37 particles with the Yukawa repulsion exp(−2r)/r in a periodic 3D cell

37 identical classical particles lie in a periodic cell of volume 37, which is a cube. They and their images interact by v(r) = exp(−2r)/r. Enclose e₀, the least value of the energy per particle e.

Bounds are rounded outwards (lower ones down, upper ones up). Gaps come from the printed bounds.

The edges are 3.332, 3.332, 3.332, and the wave exp(2πik·x) with indices (n₁ n₂ n₃) has k² = q/11.104, where q = n₁² + n₂² + n₃². Take Ewald's split v = s + w with s = ∫ exp(−τr²) exp(−1/τ) dτ/√(πτ) over τ > π, and let a hat denote the Fourier transform. Then e = b + ½ Σ s(r) + ½ Σ m ŵ(k). The first sum is over a particle's partners and images, averaged over particles, and the second over k ≠ 0, with m = |Σ exp(2πik·x)|²/1369. The constant is b = [ŵ(0) − w(0)]/2 = 0.84012. Both sums are nonnegative, so e₀ ≥ 0.8401.

A Bravais lattice fits if its reciprocal basis has integer indices with determinant ±37. The best found are:
basis | q | first three r (partners) | ½ Σ s | ½ Σ m ŵ | e, at most
(3 −1 −1) (0 3 2) (1 −3 2) | 11, 13, 14 | 0.978 (2), 1.058 (2), 1.128 (2) | 0.0242 | 0.0229 | 0.8873
(2 −3 0) (0 2 −3) (3 1 1) | 13, 13, 11 | 1.039 (2), 1.043 (2), 1.073 (2) | 0.0239 | 0.0233 | 0.8874
(1 0 3) (1 −3 −2) (3 2 0) | 10, 14, 13 | 0.966 (2), 0.991 (2), 1.185 (2) | 0.0277 | 0.0263 | 0.8942
(1 0 3) (3 −1 −1) (2 3 −1) | 10, 11, 14 | 0.945 (2), 1.058 (2), 1.062 (2) | 0.02917 | 0.02848 | 0.8978
The best of 304 numerical descents is lower by 0.0041. A particle's nearest partners average 0.054 at 0.93, 0.43 at 1.00, 3.35 at 1.05–1.09, 5.84 at 1.11–1.17, 0.43 at 1.19 and 0.11 at 1.20, and its verified energy gives e₀ ≤ 0.8832.

Following Delsarte and Yudin, move a function g(x) = Σ g_k cos(2πk·x)/37 from the first sum to the second. Both stay nonnegative if g lies below s summed over images and g_k ≥ −ŵ(k), and the bound rises by [g₀ − g(0)]/2. Linear programs find g, and Taylor bounds on boxes prove the inequality. Gaps are relative to the 0.0431 between b and the upper bound. Unused waves have g_k = 0, so their ½ Σ m ŵ is dropped, which is listed for the best trial on the same scale. The relaxed (dual) optimum can give an unused wave an impossible m ≤ −0.002, and the first with k² < 5.5 is named.
q up to | waves | lower bound | gap | dropped | violated | seconds
4 | 32 | 0.8431 | 93% | 49% | m(2 1 0) = −0.34 | 0.2
8 | 92 | 0.8548 | 66% | 48% | m(2 2 1) = −0.20 | 0.5
13 | 202 | 0.8589 | 56% | 12% | m(4 1 1) = −0.17 | 0.6
27 | 618 | 0.8779 | 12% | under 0.1% | m(5 2 0) = −0.13 | 0.7
40 | 1044 | 0.8784 | 11% | under 0.1% | m(4 4 3) = −0.080 | 4.1
54 | 1742 | 0.8784 | 11% | under 0.1% | m(6 4 2) = −0.0062 | 4.5
So 0.8784 ≤ e₀ ≤ 0.8832.

Some waves of the best certificate, with m averaged over those related by symmetry (uncertified; 0 means zero within the solvers' tolerance):
indices | number | q | k | ŵ | ŵ + g_k | m, relaxed | m, trial
(1 0 0) | 6 | 1 | 0.300 | 0.912 | 0.947 | 0 | 6×10⁻⁶
(1 1 0) | 12 | 2 | 0.424 | 0.467 | 0.486 | 0 | 1×10⁻⁵
(1 1 1) | 8 | 3 | 0.520 | 0.267 | 0.274 | 0 | 2×10⁻⁵
(2 0 0) | 6 | 4 | 0.600 | 0.162 | 0.163 | 0 | 0.0001
(2 1 0) | 24 | 5 | 0.671 | 0.102 | 0.0972 | 0 | 0.0002
(2 1 1) | 24 | 6 | 0.735 | 0.0661 | 0.0580 | 0 | 0.0002
(2 2 0) | 12 | 8 | 0.849 | 0.0293 | 0.0198 | 0 | 0.00041
(2 2 1) | 24 | 9 | 0.900 | 0.0199 | 0.0110 | 0 | 0.00038
(3 0 0) | 6 | 9 | 0.900 | 0.0199 | 0.0111 | 0 | 0.0012
(3 1 0) | 24 | 10 | 0.949 | 0.0136 | 0.00548 | 0 | 0.0033
(3 1 1) | 24 | 11 | 0.995 | 0.00944 | 0.0025 | 0 | 0.0020
(2 2 2) | 8 | 12 | 1.040 | 0.00657 | 0.00093 | 0 | 0.016
(3 2 0) | 24 | 13 | 1.082 | 0.00460 | 0 | 0.044 | 0.26
(3 2 1) | 48 | 14 | 1.123 | 0.00324 | 0 | 0.18 | 0.030
(4 0 0) | 6 | 16 | 1.200 | 0.00162 | 0 | 0.29 | 0.23
(3 2 2) | 24 | 17 | 1.237 | 0.00116 | 0 | 0.018 | 0.0003
(4 1 0) | 24 | 17 | 1.237 | 0.00116 | 0 | 0.044 | 0.010
(3 3 0) | 12 | 18 | 1.273 | 0.000825 | 0 | 0.057 | 0.22
(4 1 1) | 24 | 18 | 1.273 | 0.000825 | 0.00021 | 0 | 0.0052
(3 3 1) | 24 | 19 | 1.308 | 0.000591 | 0.00017 | 0 | 0.019
(4 3 3) | 24 | 34 | 1.750 | 4.86×10⁻⁶ | 0.00017 | 0 | 0.14
Over all waves, and from unrounded values, the trial's ½ Σ (ŵ + g_k) m is 39% of the gap, with 6% from (4 3 3), and its pairs' s − g is the rest.

The infinite fcc crystal has e = 0.8802. That lies within the enclosure, so no frustration is proved.